Delsarte–Yudin bounds for 80 pure states on ℂP³ with the long-range repulsion −r

N = 80 pure states of a system with 4 levels act as classical particles. Unit vectors x and y have the distance r = √(1 − |⟨x,y⟩|²). The energy E sums −r over all 3160 pairs, and E₀ is its minimum.

Bounds are rounded outwards (lower ones down, upper ones up). Gaps come from the printed bounds, and shares of the gap are rounded so that they add up.

With t = |⟨x,y⟩|², a pair has f(t) = −(1 − t)^(1/2). The zonal polynomials of ℂP³ are P₁ = (4t − 1)/3, P₂ = (15t² − 10t + 1)/6, P₃ = (56t³ − 63t² + 18t − 1)/10, P₄ = (210t⁴ − 336t³ + 168t² − 28t + 1)/15, … By the addition theorem, each structure factor S_k = 1 + (1/40) Σ_pairs P_k(t) is a sum of squares. For h = Σ c_k P_k,
E = 3200 c₀ − 40 h(1) + Σ_pairs (f − h) + 40 Σ_(k≥1) c_k S_k,
so E₀ ≥ 3200 c₀ − 40 h(1) if h ≤ f and c₁, c₂, … ≥ 0.

Where should h touch f? The uniform moments are ⟨t^j⟩ = 1/4, 1/10, 1/20, 1/35, … If S₁ to S_m vanished, a particle's 79 partners would have Σ t^j = 80⟨t^j⟩ − 1 = 19, 7, 3, 9/7, … up to j = m. Rule m, the Gauss or Radau quadrature for these sums, puts w partners at each root t of a polynomial. As f's derivatives are nonnegative, its Hermite interpolant there is an h ≤ f. Each has c_k ≥ 0, and proves E₀ ≥ 40 Σ w f. The last column is the rule's own 1 + Σ w P_(m+1)(t), which no real configuration can make negative. All entries are calculated from the unrounded t and w.
m | polynomial | t (w) | f(t) | lower bound | S_(m+1)
1 | 79t − 19 | 0.241 (79) | −0.8715 | −2754.0 | −6.1
2 | t(19t − 7) | 0 (27.43), 7/19 (51.57) | −1.000, −0.7947 | −2736.54 | −2.4
3 | 24t² − 13t + 1 | 0.093 (46.23), 0.449 (32.77) | −0.9525, −0.7424 | −2734.421 | 0.67
At m = 4, the rule has a root outside (0, 1). Rule 3 has S₅ = 2.6, S₆ = −0.040, S₇ = 0.89, S₈ = 1.4, S₉ = 0.86.

For an explicit h of degree 3, round the nodes to 0.1, 0.1, 0.45, 0.45 (doubled where h is tangent). Calculated unrounded and shown to 6 decimals, f's divided differences are
order 0: −0.948683, −0.948683, −0.74162, −0.74162
order 1: 0.527046, 0.59161, 0.6742
order 2: 0.184467, 0.235971
order 3: 0.147155
h = −0.948683 + 0.527046(t − 0.1) + 0.184467(t − 0.1)² + 0.147155(t − 0.1)²(t − 0.45)
= −1.000205 + 0.504868t + 0.088817t² + 0.147155t³
= −0.857749 + 0.470359 P₁ + 0.101746 P₂ + 0.026278 P₃.
Here f − h = (t − 0.1)²(t − 0.45)² f⁽⁴⁾(ξ)/24 ≥ 0, h(1) = −0.259366 and E₀ ≥ −2734.43.

Rule 3 violates S₆ ≥ 0. Linear programs go further, with h ≤ f proved in interval arithmetic.
degree | k > 3 held at S_k ≈ 0 | nearest shells t (w) with w ≥ 0.01, uncertified | lower bound | next S_k ≤ −0.002 (k ≤ 16) | seconds
6 | 6 | 0 (0.44), 0.094 (45.9), 0.449 (32.66) | −2734.418 | – | 0.07

The best of 505 numerical descents has, numerically, 80 inequivalent sites, with t from 0.0002 to 0.564. Its verified energy gives −2734.418 ≤ E₀ ≤ −2734.248. Random positions average −2708.57, so the correlation energy (the amount that the upper bound saves) is 25.68. Relative to the correlation energy, the gap is 77% at degree 1, 8.9% at 2, 0.67% at 3 and 0.66% at 6.

Of the remaining gap of 0.170, Σ (f − h) supplies 64.8% (all shares are uncertified, and from unrounded values). Here the trial's pairs are assigned to the relaxed optimum's nearest shell in t:
r | partners, relaxed | partners, trial | share of gap
0.742 | 32.7 | 31.98 | 48.7%
0.952 | 45.9 | 38.1 | 14.7%
1.000 | 0.44 | 8.93 | 1.4%
The S_k supply 35.2%. Forbidding P_k at degree 6 adds the last column to the relative gap. A 0 means zero within the solvers' tolerance.
k | c_k | relaxed S_k | trial S_k | share of gap | loss
1 | 0.470 | 0 | 4.3×10⁻⁷ | under 0.1% | 1300%
2 | 0.101 | 0 | 0.00024 | 0.6% | 69%
3 | 0.0248 | 0 | 0.0084 | 4.9% | 7.4%
4 | 0 | 0.68 | 1.1 | 0% | 0
5 | 0 | 2.6 | 1.7 | 0% | 0
6 | 0.00195 | 0 | 0.64 | 29.7% | 0.012%

No slack term can exceed the gap, so a ground state has every r ≥ 0.09 (by interval bounds on the last f − h; the trial's least is 0.660) and S₁ ≤ 0.170/(40c₁) ≤ 0.0091.